H in a harmonic well and in an electric field of 0.002, m = 2: from a local energy fitted at a few configurations to a proof

An electron moves at distance r from a nucleus of charge 1 fixed at the origin. A harmonic trap centred on the origin has frequency 0.01 along z and 0 across. An electric field of 0.002 is parallel to z. E is the lowest level with angular momentum 2 about the z axis. In atomic units
  H = −∇²/2 + V, with V = −1/r + z/500 + z²/20000.
A large variational calculation gives E ≈ −0.0571470 (computed). The task is to prove a lower bound without a basis set.

The configurations are |z| ≤ r. The lowest state is unique and has no nodes beyond those that its symmetry forces, so it is χ times a function of r and z, where χ = (x + iy)². As ∇²χ = 0, ∇²(χf) = χΔf, where Δf = ∇²f + 2∇χ·∇f/χ. Then
  |∇r|² = 1, |∇z|² = 1, ∇r·∇z = z/r, Δr = 6/r, Δz = 0.

The local energy of φ = χ exp(−S) is
  W = Hφ/φ = V + ΔS/2 − |∇S|²/2.
For any state ψ of this form, integration by parts gives ⟨ψ|H − W|ψ⟩ = ∫|∇ψ − ψ∇φ/φ|²/2 ≥ 0, so E ≥ inf W (Barta's inequality). Here S must be finite inside the region. It may have cusps, but no kink across a surface, which would add a delta function to W. It is easy to choose the coefficients that maximize the lowest W on a sample of configurations, but that proves nothing, since the optimum tends to push W down wherever it is not sampled. So minimize W numerically to find a counterexample, a simple configuration where W is lower, add it to the sample, and optimize again. The coefficients are rounded one at a time, optimizing the rest again. Rounding can lower W a little. The final bound is a round number just below inf W, and its gap to E comes from the printed numbers. Where W can diverge, the constraint is that its leading coefficient is not negative. Limits are for ε → 0⁺.

Take S = αr + βz + γ ln(50 + r − z) + δz² + ηz/(30 + r), for which
  W = (3α − 1)/r + δ + z/500 + z²/20000 − 4ηz/(r(30 + r)²) + ηz/(30 + r)³ + 3γ/(r(50 + r − z)) − γ/(50 + r − z)² + γz/(r(50 + r − z)²) − (α − ηz/(30 + r)² + γ/(50 + r − z))²/2 − (β + 2δz + η/(30 + r) − γ/(50 + r − z))²/2 − z(α − ηz/(30 + r)² + γ/(50 + r − z))(β + 2δz + η/(30 + r) − γ/(50 + r − z))/r.
The last three terms of S were picked by scanning about 30 simple ones, with constants sized from the variational wave function. That scan already optimized S over all configurations, and proved E ≥ −0.05764 with
  S = 0.24r + 0.1844z + 5.3 ln(50 + r − z) + 0.0012z² − 1.4z/(30 + r).
Here the coefficients are found again from a sample, and the known optimum's gap to E sets how finely to round, and when to stop.

Begin with a sample of typical configurations, drawn at random from the variational wave function and moved to the nearest points of a coarse grid:
  r = 7.5, z = −2.5 (at 109° to +z): W ≈ −0.138 + 0.4α + 0.006296γ + δ + 0.0009007η − (0.7071α − 0.2357β + 0.01571γ + 1.179δ − 0.005028η)² − (0.6667β − 0.01111γ − 3.333δ + 0.01778η)²
  r = 12.5, z = −10 (at 143° to +z): W ≈ −0.095 + 0.24α + 0.0029679γ + δ + 0.0016414η − (0.70711α − 0.56569β + 0.017556γ + 11.314δ − 0.0093955η)² − (0.42426β − 0.0058519γ − 8.4853δ + 0.0099827η)²
  r = 10, z = 0 (at 90° to +z): W ≈ −0.1 + 0.3α + 0.0047222γ + δ − (0.70711α + 0.011785γ)² − (0.70711β − 0.011785γ + 0.017678η)²
  r = 20, z = −5 (at 104° to +z): W ≈ −0.05875 + 0.15α + 0.0017778γ + δ + 0.00036η − (0.70711α − 0.17678β + 0.011785γ + 1.7678δ − 0.0021213η)² − (0.68465β − 0.0091287γ − 6.8465δ + 0.013693η)²
  r = 7.5, z = −5 (at 132° to +z): W ≈ −0.14208 + 0.4α + 0.0059733γ + δ + 0.0018015η − (0.70711α − 0.4714β + 0.018856γ + 4.714δ − 0.010057η)² − (0.52705β − 0.0084327γ − 5.2705δ + 0.014055η)²
  r = 15, z = −10 (at 132° to +z): W ≈ −0.081667 + 0.2α + 0.0023704γ + δ + 0.0012071η − (0.70711α − 0.4714β + 0.015713γ + 9.4281δ − 0.0069838η)² − (0.52705β − 0.0070273γ − 10.541δ + 0.011712η)²

Round 1. The best coefficients for the sample are about η = −14, δ = 0.0031, γ = −30.7, β = −0.0156 and α = 0.786, and the lowest W in it is then −0.05437. That is above the computed E, so W must be lower somewhere else.
A counterexample is r = ε, z = ε (at the origin, along +z), where
  εW → 3α + 3γ/50 − 1.
With these coefficients that is −0.48, so W → −∞. Add it to the sample.

Round 2. The best coefficients for the sample are about η = −5.5, δ = 0.002, γ = 0.69, β = 0.2301 and α = 0.3196, and the lowest W in it is then −0.05697. That is above the computed E, so W must be lower somewhere else.
A counterexample is r = 20, z = 20 (along +z), where
  W ≈ 0.01 + 0.15α + 0.003γ + δ − 0.00144η − (0.7071α + 0.7071β + 28.28δ + 0.008485η)².
With these coefficients that is −0.0889. Add it to the sample.

Round 3. The best coefficients for the sample are about η = −3.3, δ = 0.0014, γ = 2.02, β = 0.1868 and α = 0.293, and the lowest W in it is then −0.05702. That is above the computed E, so W must be lower somewhere else.
A counterexample is r = 1/ε + 10, z = −10 (far away, at 90° to +z), where
  W → −α²/2 − β²/2 + 20βδ − 200δ² + δ − 3/200.
With these coefficients that is −0.0691. Add it to the sample.

Round 4. The best coefficients for the sample are about η = −1.5, δ = 0.0016, γ = 3.6, β = 0.1684 and α = 0.2614, and the lowest W in it is then −0.05714.
A counterexample is r = 5, z = 5 (along +z), where
  W ≈ −0.18875 + 0.6α + 0.012γ + δ − 0.0031487η − (0.70711α + 0.70711β + 7.0711δ + 0.017317η)².
With these coefficients that is −0.06605. Add it to the sample.

Round 5. The best coefficients for the sample are about η = −1.65, δ = 0.00116, γ = 4.66, β = 0.1809 and α = 0.2495, and the lowest W in it is then −0.05742.
A counterexample is r = 1/ε + 17, z = −17 (far away, at 90° to +z), where
  W → −α²/2 − β²/2 + 34βδ − 578δ² + δ − 391/20000.
With these coefficients that is −0.05952. Add it to the sample.

Round 6. The best coefficients for the sample are about η = −1.4, δ = 0.00121, γ = 5.1, β = 0.1819 and α = 0.2418, and the lowest W in it is then −0.05748.
A counterexample is r = 6, z = 6 (along +z), where
  W ≈ −0.152867 + 0.5α + 0.01γ + δ − 0.00295782η − (0.707107α + 0.707107β + 8.48528δ + 0.0163682η)².
With these coefficients that is −0.05796. Add it to the sample.

Round 7. The best coefficients for the sample are about η = −1.4, δ = 0.00119, γ = 5.2, β = 0.183 and α = 0.2406, and the lowest W in it is then −0.05752.
A counterexample is r = 7, z = 4 (at 55° to +z), where
  W ≈ −0.13406 + 0.42857α + 0.0079337γ + δ − 0.0015907η − (0.70711α + 0.40406β + 0.0057178γ + 3.2325δ + 0.0088545η)² − (0.58029β − 0.010949γ + 4.6423δ + 0.015683η)².
With these coefficients that is −0.05771. Add it to the sample.

Round 8. The best coefficients for the sample are about η = −1.4, δ = 0.00117, γ = 5.26, β = 0.1836 and α = 0.24, and the lowest W in it is then −0.05754.
A counterexample is r = 8, z = 1 (at 83° to +z), where
  W ≈ −0.12295 + 0.375α + 0.0063096γ + δ − 0.00032804η − (0.70711α + 0.088388β + 0.010855γ + 0.17678δ + 0.0018363η)² − (0.70156β − 0.012308γ + 1.4031δ + 0.018462η)².
With these coefficients that is −0.05764. Add it to the sample.

Round 9. The best coefficients for the sample are about η = −1.4, δ = 0.00114, γ = 5.4, β = 0.1851 and α = 0.2385, and the lowest W in it is then −0.05758.
A counterexample is r = 10, z = −5 (at 120° to +z), where
  W ≈ −0.10875 + 0.3α + 0.0042604γ + δ + 0.0011719η − (0.70711α − 0.35355β + 0.016318γ + 3.5355δ − 0.0066291η)² − (0.61237β − 0.0094211γ − 6.1237δ + 0.015309η)².
With these coefficients that is −0.05773. Add it to the sample.

Round 10. The best coefficients for the sample are about η = −1.5, δ = 0.00126, γ = 5.4, β = 0.1893 and α = 0.239, and the lowest W in it is then −0.05761.
A counterexample is r = 10, z = −10 (along −z), where
  W ≈ −0.115 + 0.3α + 0.0038776γ + δ + 0.0023438η − (0.70711α − 0.70711β + 0.020203γ + 14.142δ − 0.013258η)².
With these coefficients that is −0.05772. Add it to the sample.

Round 11. The best coefficients for the sample are about η = −1.42, δ = 0.00122, γ = 5.4, β = 0.1868 and α = 0.2395, and the lowest W in it is then −0.05760.
A counterexample is r = 89, z = −15 (at 100° to +z), where
  W ≈ −0.02999 + 0.03371α + 0.0001696γ + δ + 0.00003871η − (0.7071α − 0.1192β + 0.005365γ + 3.575δ − 0.0002525η)² − (0.697β − 0.004526γ − 20.91δ + 0.005857η)².
With these coefficients that is −0.05769. Add it to the sample.

Round 12. The best coefficients for the sample are about η = −1.4, δ = 0.00122, γ = 5.4, β = 0.1863 and α = 0.239, and the lowest W in it is then −0.05761.
No configuration is much lower now. With S = 0.239r + 0.1863z + 5.4 ln(50 + r − z) + 0.00122z² − 1.4z/(30 + r), the inequality W ≥ −0.05766, with its denominators cleared, was verified rigorously for all configurations by Bernstein subdivision. That proves E ≥ −0.05766, which leaves a gap of 0.00051 to the computed E. This bound is worse than the −0.05764 that the scan had already proved. Without rounding, the lowest W in the sample could reach −0.05760 (computed). So no coefficients can give more than about that, and the rest of the gap needs more terms.